Closed-form bounds for a C₁₄H₁₄ non-Kekulé diradical with one hexagon in the Hubbard model

The molecule is C₁₄H₁₄, with the SMILES [CH2]C(=C)C([CH2])=C(C=C)c1ccccc1. Its 14 carbons, numbered in that order, have one π orbital each, and the 14 bonds are 1–2–3, 4–5, 6–7–8, 9–10–11–12–13–14, 2–4, 4–6, 6–9 and 9–14. The Hamiltonian is H = −t Σ hᵢⱼ + U Σ nᵢ↑nᵢ↓, where hᵢⱼ = Σσ (c†ᵢσ cⱼσ + h.c.) hops along a bond. Here t = 1 and U = 4, so energies are in units of t.

We bracket E₀, the lowest energy of this finite lattice model with 14 π electrons, from the bond graph and its spectrum. Working figures are rounded, while bounds come from interval arithmetic.

Bounds are rounded outwards (lower ones down, upper ones up), and working figures to the nearest. Gaps and percentages come from the printed bounds, and a percentage after “at least” is rounded down.

The graph is bipartite, with the seven atoms 1, 3, 4, 7, 9, 11 and 13 on one sublattice and seven on the other, so by Lieb's theorem the ground state has spin 0. Its adjacency matrix A has two zero eigenvalues, and the others are ±x, where y = x² solves y⁶ − 14y⁵ + 73y⁴ − 180y³ + 222y² − 132y + 30 = 0. So x = 2.310, 1.934, 1.503, 1 (twice) and 0.816. Dropping the repulsion gives E₀ ≥ −2Σx ≥ −17.126.

Langer and Mattis's bound splits H − 14 by spin, into two copies of Tσ + Σsᵢ(nᵢσ − ½), where Tσ is one spin's hopping and sᵢ = 2nᵢ,−σ − 1 = ±1 is conserved. With s the diagonal matrix of those signs, each is at least −½tr√(A² + 1 − (As + sA)). Changing sign on one sublattice reverses only the last term, so by concavity it can be dropped:
E₀ ≥ 14 − tr√(A² + 1) ≈ 14 − 2(2.517 + 2.177 + 1.805 + 2×1.414 + 1.291) − 2×1 = −9.236, and the certified bound is E₀ ≥ −9.237.

Counting closed walks avoids the eigenvalues. From tr A² = 28, Jensen's inequality gives E₀ ≥ 14 − 14√(2 + 1) ≥ −10.249. The graph has 14 bonds, 18 two-bond paths, 22 three-bond paths, four three-armed stars and one 6-cycle, so tr A⁴ = 2×14 + 4×18 = 100 and tr A⁶ = 2×14 + 12×18 + 6×22 + 12×4 + 12×1 = 436. The Gauss rule with these moments of y = x² has nodes at the roots of 77y² − 413y + 276, 0.7824 and 4.5812, with weights 9.5128 and 4.4872. It can only overestimate √(y + 1), whose fourth derivative is negative, so E₀ ≥ −9.302, which recovers 94% of the 1.012 that Jensen lost.

For upper bounds, let the two spins fill the negative levels of −A with opposite staggered potentials ±Δ. At Δ = 1.6, with ω = √(x² + Δ²), each eigenvalue ±x contributes −x²/ω to the hopping energy and Δ/ω to the total staggered moment.

x | eigenvalues | ω | x²/ω | Δ/ω
2.310 | 2 | 2.810 | 1.899 | 0.569
1.934 | 2 | 2.510 | 1.490 | 0.637
1.503 | 2 | 2.195 | 1.029 | 0.729
1.000 | 4 | 1.887 | 0.530 | 0.848
0.816 | 2 | 1.796 | 0.371 | 0.891
0.000 | 2 | 1.600 | 0.000 | 1.000

The hopping energy is −11.698, and the moment per atom is m = 0.7889. Each atom's double occupancy is (1 − mᵢ²)/4, and uneven moments only lower the total, so this spin-density wave's repulsion is at most 14(1 − m²) ≈ 5.287, and E₀ ≤ −6.411. A self-consistent unrestricted determinant reaches −6.480, with |n↑ − n↓| = 0.89 (1, 3), 0.88 (5), 0.87 (8), 0.77 (7, 10, 14), 0.76 (11, 12, 13), 0.69 (4, 6) and 0.68 (2, 9) on the atoms in brackets.

A product of singlets puts the six-electron ground state on the hexagon {9, 10, 11, 12, 13, 14} (at most −3.6687) and the two-electron one on 2–3, 4–6 and 7–8 (2 − √8 = −0.8284 each), and leaves one electron on each of atoms 1 and 5. The other five bonds average to zero, so E₀ ≤ −6.153.

With the unrestricted determinant, −9.237 ≤ E₀ ≤ −6.480, a gap of 43% of that state's binding energy from separate atoms. A matrix-product state of bond dimension 200 reaches −7.938, so at least 52% of that gap is on the upper side. Redoing the closed-form constructions at other U gives:

U | E₀ ≥ | ≤ spin-density wave | ≤ product of singlets | gap to the best of these
0.5 | −15.701 | −15.418 | −12.571 | 1.8%
1 | −14.424 | −13.733 | −11.285 | 5.0%
2 | −12.276 | −10.554 | −9.117 | 16%
8 | −5.943 | −3.417 | −3.464 | 72%
16 | −3.328 | −1.739 | −1.798 | 85%